Zero-point energy of ClHgI with the exact kinetic energy

In ClHgI, let ρ₁ and ρ₂ be the vectors from the central Hg to Cl and I, in units of 2.308 and 2.588 Å, and θ the angle between them. Put uᵢ = 1/|ρᵢ|, zᵢ = 1 − uᵢ and d = cos θ + 1. With the commonest isotopes and the centre of mass removed, in cm⁻¹,

H = −0.0905∇₁² − 0.01983∇₂² − (0.1252∇₁ + 0.1116∇₂)² + V₁ + V₂ + (0.0905u₁² + 0.01983u₂²)(145000d − 35000d²) + W,
V₁ = 290000z₁² − 394000z₁³ + 20000000z₁⁶,
V₂ = 293000z₂² − 536000z₂³ + 60000000z₂⁶,
W = 2500z₁z₂.

The potential was fitted to B3LYP/def2-TZVPP gradients near equilibrium, except for the sixth powers, which were added to keep each Vᵢ above most of its quadratic term. The bend had its last coefficient reduced in size, to leave it one minimum. The rounded numbers define H. Bound the lowest of its levels E₀ ≤ E₁ ≤ … with zero angular momentum. All claims are about this model, not about experiment.

Bounds, including any figure marked "at least", are rounded outwards (lower ones down, upper ones up), and the coefficients of inequalities in the safe direction. Gaps and percentages come from the printed bounds.

Three steps lead to a solvable operator below H. The term with the sum of gradients is the central Hg atom's kinetic energy, which is nonnegative and is dropped. By Sturm's theorem V₁ ≥ 239000z₁² and V₂ ≥ 240000z₂². And completing squares, 2500z₁z₂ ≥ −854z₁² − 1830z₂².

At zero angular momentum ψ depends only on the lengths ρᵢ and on c = cos θ, and on ρ₁ρ₂ψ each −∇ᵢ² acts as −∂²/∂ρᵢ² + uᵢ²L², with L² = −∂_c(1 − c²)∂_c. What is left therefore separates, since both bonds see the same angular operator L² + 145000d − 35000d². Its lowest levels λ are at least 537.77, 1612.35 and 2684.48, as found in Legendre polynomials with the potential among high degrees replaced by its minimum.

Each bond is then a Kratzer problem k(−∂²/∂ρ² + λu²) + Dz², with levels D(1 − g/n²) for g = D/k and n = v + ½ + √(g + λ + ¼), v = 0, 1, …. For Hg–Cl, k = 0.0905 and D = 239000 − 854 = 238146, so g ≈ 2631450 and the lowest has n − √g ≈ 0.665825 and an energy of at least 195.37. For Hg–I, k = 0.01983 and D = 240000 − 1830 = 238170, so g ≈ 1.20106×10⁷ and the lowest has n − √g ≈ 0.577621 and an energy of at least 79.37. Adding the two bonds' energies at the same λ, for quanta (v₁, v₂, angular), gives E₀ ≥ 274.74 from (0, 0, 0), E₁ ≥ 393.11 from (0, 0, 1), E₂ ≥ 412.06 from (0, 1, 0) and E₃ ≥ 511.14 from (0, 0, 2) (400 ms).

That bound on E₀ is 68.4 under the best upper bound below, or 20% of E₀. In the best trial state below (uncertified), the central atom's kinetic energy accounts for 40.8 of it, the lowered stretching curves for 23.6 and the cross terms for 0.5; the other 3.5 is gained by relaxing the state.

Now take ρ₁^1654.4 exp(−1653ρ₁) ρ₂^3014.5 exp(−3013ρ₂) (1 − cos θ)^438 times a polynomial in ρ₁, ρ₂ and cos θ. All integrals are rational multiples of its norm (3.1 s). The Ritz energy ε is an upper bound, and with E₁ ≥ 393.11 and the variance σ², Temple's lower bound is ε − σ²/(393.11 − ε), provided that the denominator is positive.

degree | functions | ε | σ² | Temple's bound | gap/E₀
0 | 1 | 345.1 | 1037 | 323.4 | 6.3%
2 | 10 | 343.24 | 46.63 | 342.30 | 0.27%
4 | 35 | 343.187 | 1.286 | 343.160 | 0.0079%
6 | 84 | 343.18509 | 0.02103 | 343.18466 | 0.00013%
8 | 165 | 343.185076 | 0.0002327 | 343.185071 | 1.5×10⁻⁶%
10 | 286 | 343.185076 | 1.891×10⁻⁶ | 343.185075 | 2.9×10⁻⁷%

So 343.185075 ≤ E₀ ≤ 343.185076 for ClHgI. The harmonic frequencies of this H are 354.930, 186.776, 72.967 and 72.967, and half their sum, 343.82, is too high by at least 0.63. The best state has ⟨z₁⟩ = 0.00141, ⟨z₂⟩ = 0.000830 and ⟨d⟩ = 0.0023, uncertified.

Gaps and ratios use the printed bounds unless stated. Intermediate decimals and uncertified values are each rounded from full precision. The final lower bound is the row of degree 10.